Finite-size gap criteria for a 6-state chain with a matrix-product ground state

On an infinite chain with the states |0⟩, |1⟩, |2⟩, |3⟩, |4⟩, |5⟩, Ω has amplitudes ⋯A(s₁)A(s₂)⋯, where
A(0) = [[0,1,0], [0,0,1], [0,0,0]]
A(1) = [[0,0,0], [0,0,0], [1,0,0]]
A(2) = [[0,0,0], [2,0,0], [0,1,0]]
A(3) = [[0,0,1], [0,0,0], [0,0,0]]
A(4) = [[1,0,0], [0,2,0], [0,0,−2]]
A(5) = [[0,0,0], [0,0,2], [0,0,0]]
In H = Σhᵢ, each h projects 2 adjacent sites on the kernel of their density matrix in Ω. Bound the bulk gap Δ.

All bounds are rounded outwards (lower ones down, upper ones up). The percentage width comes from the printed bounds, as does the factor after “at least”, which is rounded down.

The entries of A(s₁)A(s₂) give the 2-site states that occur in Ω:
(1,1): 2|02⟩ + |31⟩ + |44⟩
(1,2): 2|04⟩ + |32⟩ + |40⟩
(1,3): |00⟩ + 2|05⟩ − 2|34⟩ + |43⟩
(2,1): |01⟩ + 2|24⟩ + 4|42⟩ + 2|51⟩
(2,2): |02⟩ + 2|20⟩ + 4|44⟩ + 2|52⟩
(2,3): −2|04⟩ + 2|23⟩ + 2|40⟩ + 4|45⟩ − 4|54⟩
(3,1): |14⟩ + 2|22⟩ − 2|41⟩
(3,2): |10⟩ + 2|24⟩ − 2|42⟩
(3,3): |13⟩ + |20⟩ + 2|25⟩ + 4|44⟩
They span 9 of 36 dimensions. Products of length 2 span all 3×3 matrices and 3 sites have exactly 9 zero-energy states. So on any longer stretch those differ only by their end indices, and Ω is the infinite chain's only one. The range of h is the orthogonal complement, spanned by these vectors:
|03⟩; |11⟩; |12⟩; |15⟩; |21⟩; |30⟩; |33⟩; |35⟩; |50⟩; |53⟩; |55⟩
|00⟩ − |43⟩; |05⟩ + |34⟩; |00⟩ − |05⟩ + |43⟩
2|01⟩ − |51⟩; 2|10⟩ − |24⟩ + |51⟩; 2|10⟩ + |42⟩ − 2|51⟩
|13⟩ − |20⟩ + |52⟩; |13⟩ + |20⟩ − |25⟩ − |52⟩; |13⟩ + |20⟩ + |25⟩ + |31⟩ − |44⟩ + |52⟩; 2|02⟩ + |13⟩ + |20⟩ + |25⟩ − 3|31⟩ − |44⟩
|45⟩ + |54⟩; |23⟩ + |32⟩ − |40⟩; |04⟩ − |32⟩ − |40⟩ + |45⟩; |23⟩ − |32⟩ + |40⟩ − |45⟩
|22⟩ + |41⟩; 2|14⟩ − |22⟩

H² is H plus anticommutators, and only those of overlapping terms can be negative. Projectors obey {h₁,h₂} ≥ −c(h₁ + h₂), where c² is the largest eigenvalue x < 1 of h₁h₂. Its distinct blocks with such an x above 0:
On the 21 states connected to |000⟩ h₁ and h₂ have ranks 17 and 17; x = 0.270
On the 32 states connected to |001⟩ h₁ and h₂ have ranks 21 and 21; x = 0.737
On the 35 states connected to |002⟩ h₁ and h₂ have ranks 24 and 24; x = 0.730
On the 7 states connected to |003⟩ h₁ and h₂ have ranks 6 and 6; (25x − 1)(x − 1)⁵ = 0; x = 1/25
On the 30 states connected to |004⟩ h₁ and h₂ have ranks 22 and 22; x = 0.328
On the 12 states connected to |011⟩ h₁ and h₂ have ranks 9 and 9; (x − 1)⁶(3538161x³ − 2319733x² + 152740x − 64) = 0; x = 0.581
On the 20 states connected to |012⟩ h₁ and h₂ have ranks 14 and 14; x = 0.723
On the 27 states connected to |014⟩ h₁ and h₂ have ranks 18 and 18; x = 0.704
On the 5 states connected to |114⟩ h₁ and h₂ have ranks 4 and 4; (81x − 4)(x − 1)³ = 0; x = 4/81
So c ≤ 0.859: H² ≥ (1 − 2c)H has coefficient −0.718 and fails.

Finite-size criteria. Let εₘ be the least nonzero level of m consecutive terms. Here ε₃ ≥ 0.1034, so for weights wⱼ the translates of (Σwⱼhⱼ)² sum to at least ε₃(Σwⱼ)²H/3, by Cauchy–Schwarz. That sum counts the products of terms n apart with weight qₙ = Σwⱼwⱼ₊ₙ. Compared with q₁H², it lacks only products of commuting terms, which are ≥ 0, and h² = h bounds its excess.
Knabe's flat weights: w = (1, 1, 1), q = (3, 2, 1), so 2H² + H ≥ (3²/3)·0.1034H, which is empty unless ε₃ > 1/3.
Gosset and Mozgunov's j(m + 1 − j): w = (3, 4, 3), q = (34, 24, 9), so 24H² + 10H ≥ (10²/3)·0.1034H, which is empty unless ε₃ > 3/10.

The transfer map E(X) = ΣA(s)XA(s)ᵀ is [[1,1,1], [4,4,5], [1,1,4]] on X₁₁,X₂₂,X₃₃, [[2,1], [2,−4]] on X₁₂,X₂₃ (likewise transposed) and −2 on X₁₃ (likewise transposed). From (x + 2)²x(x − 2)(x − 7)(x² + 2x − 10)² = 0 its top eigenvalue is λ = 7, with left eigenvector L = diag(1, 1, 2) and right R = diag(4, 17, 7). The next in modulus is −4.32, so the correlation length is 2.07.

One site has density matrix [[24,0,0,0,0,14], [0,8,0,0,0,0], [0,0,50,0,0,0], [0,0,0,7,0,0], [0,0,0,0,128,0], [14,0,0,0,0,28]]/245. A single mode Σₓe^(ikx)(Oₓ − ⟨O⟩)Ω is orthogonal to Ω, so Δ is at most its energy f/S, where f and S are the Fourier sums over all x of ⟨O₀†HOₓ⟩ and of the connected Cₓ = ⟨O₀†Oₓ⟩. Cₓ and S come from unrounded values. The 9 best distinct bounds from the |s⟩⟨t|, with k the best multiple of π/2 or π/3 for each O:
O | ⟨O⟩ | C₀, C₁, C₂ | f | k | S | Δ ≤
|0⟩⟨5| | 2/35 | 136/1225, −4/1225, −8/8575 | 0.1235 + 0.03416 cos k | π | 256/2205 | 0.770
|2⟩⟨4| | 0 | 128/245, −104/1715, 136/2401 | 0.365 − 0.0657 cos k | π | 32/35 | 0.472
|2⟩⟨5| | 0 | 4/35, 0, 0 | 0.0753 − 0.00750 cos k | 0 | 4/35 | 0.594
|4⟩⟨0| | 0 | 24/245, 6/1715, 0.0252 | 0.0599 + 0.00369 cos k | π | 0.187 | 0.301
|4⟩⟨1| | 0 | 8/245, −16/1715, 32/12005 | 0.0333 − 0.00410 cos k | π | 72/1225 | 0.637
|4⟩⟨2| | 0 | 10/49, −104/1715, 136/2401 | 0.145 − 0.0178 cos k | π | 146/245 | 0.274
|4⟩⟨3| | 0 | 1/35, −2/245, 4/1715 | 0.0176 − 0.00359 cos k | π | 9/175 | 0.413
|4⟩⟨5| | 0 | 4/35, −16/245, 64/1715 | 0.0506 − 0.0287 cos k | π | 388/875 | 0.179
|5⟩⟨4| | 0 | 128/245, −16/245, 64/1715 | 0.7120 + 0.04504 cos k | π | 0.8516 | 0.784
Optimizing a plane wave of one tensor B that replaces the A's on 1, 2 sites (45, 270 parameters, 0.1 s) gives Δ ≤ 0.0556, 0.0478 at k = π.

The lower bounds from each length follow, but no length makes a finite-size criterion positive. A semidefinite program also finds a γ for which H² − γH splits into positive m-term pieces and positive distant products, so Δ ≥ γ.
m | largest matrix | εₘ ≥ | unknowns in the program | γ | seconds
2 | 35 | 0.1416 | 46 | fails (≈ −0.36) | 0.08
3 | 182 | 0.1034 | 2325 | 0.0139 | 7

So 0.0139 ≤ Δ ≤ 0.0478, a width of 71% of the upper bound. The level ε₃ exceeds Δ by a factor of at least 2.1.